Extinction rate of a population with infection, coalescence and erosion

Each site of an infinite chain is empty (0) or holds a particle (1). Strings of adjacent sites change as follows:
1 → 0 at rate 1
10 → 11 and 01 → 11 at rate 2 each
11 → 10 and 11 → 01 at rate 0.75 each
10 → 00 and 01 → 00 at rate 2 each
Bound the gap α above the empty state: the supremum of the rates at which the mean particle number decays exponentially from every finite start.

Bounds are rounded outwards (lower ones down, upper ones up). Percentages come from the printed bounds.

Let [w] count the occurrences of a pattern w, with * for any site, and let a prime denote the expected rate of change. Empty sites can be eliminated, as in [10] = [1] − [11]. Then
[1]′ = −[1] − 1.5[11]
[11]′ = 4[1] − 11.5[11] + 4[1*1] − 1.5[111]
[1*1]′ = 4[11] − 10[1*1] − 1.5[111] + 4[1**1] − 0.75[1*11] − 0.75[11*1]
[111]′ = 4[11] + 4[1*1] − 18[111] + 2[1*11] + 2[11*1] − 1.5[1111]

Lower bounds. These equations need not close. It is enough to find a combination F, at least a multiple of the particle number, with F′ ≤ −γF in every finite configuration; then α ≥ γ.
- F = [1] has F′ = −[1] − 1.5[11]. On the configurations 1, 11, 101, 111, 1001, 1011, 1101, 1111, −F′/F is 1.00, 1.75, 1.00, 2.00, 1.00, 1.50, 1.50, 2.13. In general −F′ − F = 1.5[11] ≥ 0, so α ≥ 1.
- F = 6[1] − [11] = 5[1] + [01] has F′ = −10[1] + 2.5[11] − 4[1*1] + 1.5[111]. On the configurations 1, 11, 101, 111, 1001, 1011, 1101, 1111, −F′/F is 1.67, 1.59, 2.00, 1.72, 1.67, 1.85, 1.85, 1.79. In general −F′ − 1.59F = 0.005[1] + 0.455[010] + 4[101] + 2.045[111] ≥ 0, so α ≥ 1.59.
- F = 50[1] − 9[11] − 4[1*1] + [111] = 38[1] + 8[01] + 4[001] + 3[011] has F′ = −86[1] + 16.5[11] + 8[1*1] + 1.5[111] − 16[1**1] + 5[1*11] + 5[11*1] − 1.5[1111]. On the configurations 1, 11, 101, 111, 1001, 1011, 1101, 1111, −F′/F is 1.72, 1.71, 1.71, 1.67, 1.88, 1.78, 1.78, 1.69. In general −F′ − 1.67F = 0.07[01] + 1.11[101] + 2.43[0010] + 3.46[0110] + 16[1001] + 8.57[1011] + 11[1101] + 4.04[1111] ≥ 0, so α ≥ 1.67.

Upper bounds. Ending the process once its particles span more than 3 sites only speeds the decay. The shapes 1, 11, 101, 111 then have the generator G = [[−9,4,0,0], [7.5,−11.5,0,4], [10,0,−18,4], [0,7.5,2.5,−14]]. The vector f = (4, 6, 4, 5) has −Gf = (12, 19, 12, 15) ≤ 3.17f, so α ≤ 3.17. Widths 2, 4, 6, 9, 12 with f optimized give 4.64, 2.40, 1.91, 1.747, 1.7207 (the last in 5 s).

An F with F′ ≥ −γF likewise gives α ≤ γ. Linear programs over the patterns up to each length, verified in integers, give:
length | α ≥ | α ≤ | seconds
1 | 1.00 | 2.50 | 0.2
2 | 1.60 | 2.11 | 0.2
3 | 1.693 | 1.91 | 0.2
4 | 1.710 | 1.814 | 0.3
5 | 1.7145 | 1.767 | 0.3
6 | 1.7155 | 1.743 | 0.5
8 | 1.7158 | 1.7232 | 8

So 1.7158 ≤ α ≤ 1.7207, a width of 0.28% of the upper bound. Counts of single sites reach 58% of the upper bound.